Josephson array at offset charge 1/2 on the stacked kagome lattice: moment bootstrap

On the infinite stacked kagome lattice (kagome layers directly above one another), each site has a phase θ and an integer charge n = −i∂/∂θ. A site has 4 in-plane bonds and 2 interlayer bonds. With ν = n − 1/2 and θ_ij = θ_i − θ_j,
H = ½ Σ ν_i² + (1/12) Σ_⟨ij⟩ ν_i ν_j − 0.05 Σ_in-plane cos θ_ij − 0.1 Σ_interlayer cos θ_ij.
Bound the ground-state energy per site, e.

Bounds and proved ranges are rounded outwards (lower ends down, upper ends up). Gaps come from the rounded bounds.

A first lower bound is an uncertainty relation. Let C + iS = 0.05 Σ_in-plane exp i(θ − θ_j) + 0.1 Σ_interlayer exp i(θ − θ_j) around a site, so that C² + S² ≤ 0.16. For A = ν − i(5/4)S, A†A ≥ 0 reads ν² ≥ (5/4)C − (25/16)S². Using 2ν_i ν_j ≥ −ν_i² − ν_j², a site's energy is at least ¼ν² − ½C ≥ (25/64)C² − (3/16)C − 1/16, so e ≥ −0.085. Using instead ν² ≥ 1/4 and C ≤ 0.4 gives −0.1375.

Trial states give the upper bounds 0.0643 from a mean-field product with ⟨n⟩ = 0.50 and |⟨exp iθ⟩| = 0.60; 0.0591 from a product of clusters of 4 sites.

The bootstrap works with the moments of a large periodic lattice's ground state, which stays a ground state when averaged over the space group, complex conjugation, the global phase and (θ, ν) → (−θ, −ν). Let 1 be a neighbour of site 0 across an in-plane bond and 2 be a neighbour across an interlayer bond, and average over the choices. Products are Weyl-ordered. Then
e = ½⟨ν²⟩ + (1/6)⟨ν₀ν₁⟩ + (1/12)⟨ν₀ν₂⟩ − 0.1⟨cos(θ₀ − θ₁)⟩ − 0.1⟨cos(θ₀ − θ₂)⟩.
Minimizing this under constraints that the ground state obeys gives a lower bound. For any operators O, the matrix ⟨O†O′⟩ is positive (positivity), and ⟨[H, O]⟩ = 0 (stationarity). As no O can lower the energy, the matrix G(O, O′) = ½⟨O†[H, O′] + O′†[H, O]⟩ is positive too (stability). For example,
G(ν, ν) = 0.1⟨cos(θ₀ − θ₁)⟩ + 0.1⟨cos(θ₀ − θ₂)⟩
G(exp(iθ), exp(iθ)) = 1/2

The first rung is positivity for the operators 1, ν₀, and ν_j and exp ±iθ_0j for the 6 neighbours j of site 0. Later rungs add stationarity and stability, which grow with the moments in use, and these groups of operators (not counting any that the first rung has):
phases (25 operators): exp iθ within two steps
two-step (66 operators): exp iθ_ik for two-step paths ijk that contain site 0
doubles (12 operators): exp 2iθ_ij on bonds at site 0
kicks (38 operators): exp iθ_i times 1, ν_i, ν_j or exp iθ_ij on the same bonds
currents (24 operators): ν_i exp ±iθ_ij there
integers: ⟨O†N(N − 1)O′⟩ is positive for phase factors O, as N = n₀ or n₀ + n_j is a whole number
Each dual certificate is checked in interval arithmetic. Its residual is controlled by a priori bounds from ⟨ν²⟩ ≤ 1.6, which holds because e is at most the energy of n = 0.

Each row keeps the earlier constraints. Where there was a choice, the first column shows the gap that each candidate would leave, and the best was taken. Gaps to 0.0591 are relative to the best trial state's gain over the state n = 0, which is 3/16 − 0.0591 = 0.1284.
gap if added | added | moments | largest matrix | e ≥ | gap | seconds (other candidates excluded)
– | first rung | 20 | 20 | −0.0403 | 77% | 0.01
phases 77%, two-step 67%, doubles 67%, kicks 59%, currents 59%, integers 50%, stationarity 77%, stability 77% | integers | 126 | 20 | −0.0054 | 50% | 0.03
phases 50%, two-step 44%, doubles 40%, kicks 33%, currents 33%, stationarity 50%, stability 50% | kicks | 152 | 38 | 0.0172 | 33% | 0.07
phases 30%, two-step 30%, doubles 33%, currents 31%, stationarity 32%, stability 33% | phases | 195 | 56 | 0.0211 | 30% | 0.1
two-step 29%, doubles 30%, currents 28%, stationarity 29%, stability 30% | currents | 200 | 56 | 0.0236 | 28% | 0.09
two-step 25%, doubles 27%, stationarity 28%, stability 28% | two-step | 758 | 110 | 0.0265 | 25% | 0.9
doubles 25%, stationarity 25%, stability 25% | doubles | 802 | 122 | 0.0267 | 25% | 0.9
stationarity 25%, stability 25% | stationarity | 802 | 122 | 0.0267 | 25% | 1
– | stability | 2276 | 122 | 0.0267 | 25% | 15
The last rung has 84 stationarity equations. Its gap is 55% without integers, 29% without currents, 27% without two-step and still 25% without any one of doubles, stationarity, phases, kicks or stability.

Some optimal moments of the first and last rungs follow. They are uncertified, and quantities at an optimum use their unrounded values. Extremizing a moment on the last rung, with the energy held below the best trial state's, proves a range for it. A dash marks a first-rung moment that isn't in e, or a range that wasn't calculated.
moment | first rung | last rung | proved range
⟨ν²⟩ | 0.07 | 0.27 | 0.24 to 0.40
⟨cos(θ₀ − θ₁)⟩ | 0.34 | 0.38 | −0.07 to 0.51
⟨cos(θ₀ − θ₂)⟩ | 0.38 | 0.43 | −0.01 to 0.55
⟨ν₀ν₁⟩ | −0.010 | −0.082 | –
⟨cos(2θ₀ − 2θ₁)⟩ | – | 0.016 | –
In all, 0.0267 ≤ e ≤ 0.0591.

With integers, kicks, phases, currents and two-step added, at other Josephson couplings:
factor | e ≥ | trial state's e | ⟨ν²⟩
1/4 | 0.077 | 0.090 | 0.249 to 0.288
1/2 | 0.062 | 0.087 | 0.249 to 0.333
2 | −0.066 | −0.026 | 0.24 to 0.55
4 | −0.297 | −0.246 | 0.28 to 0.80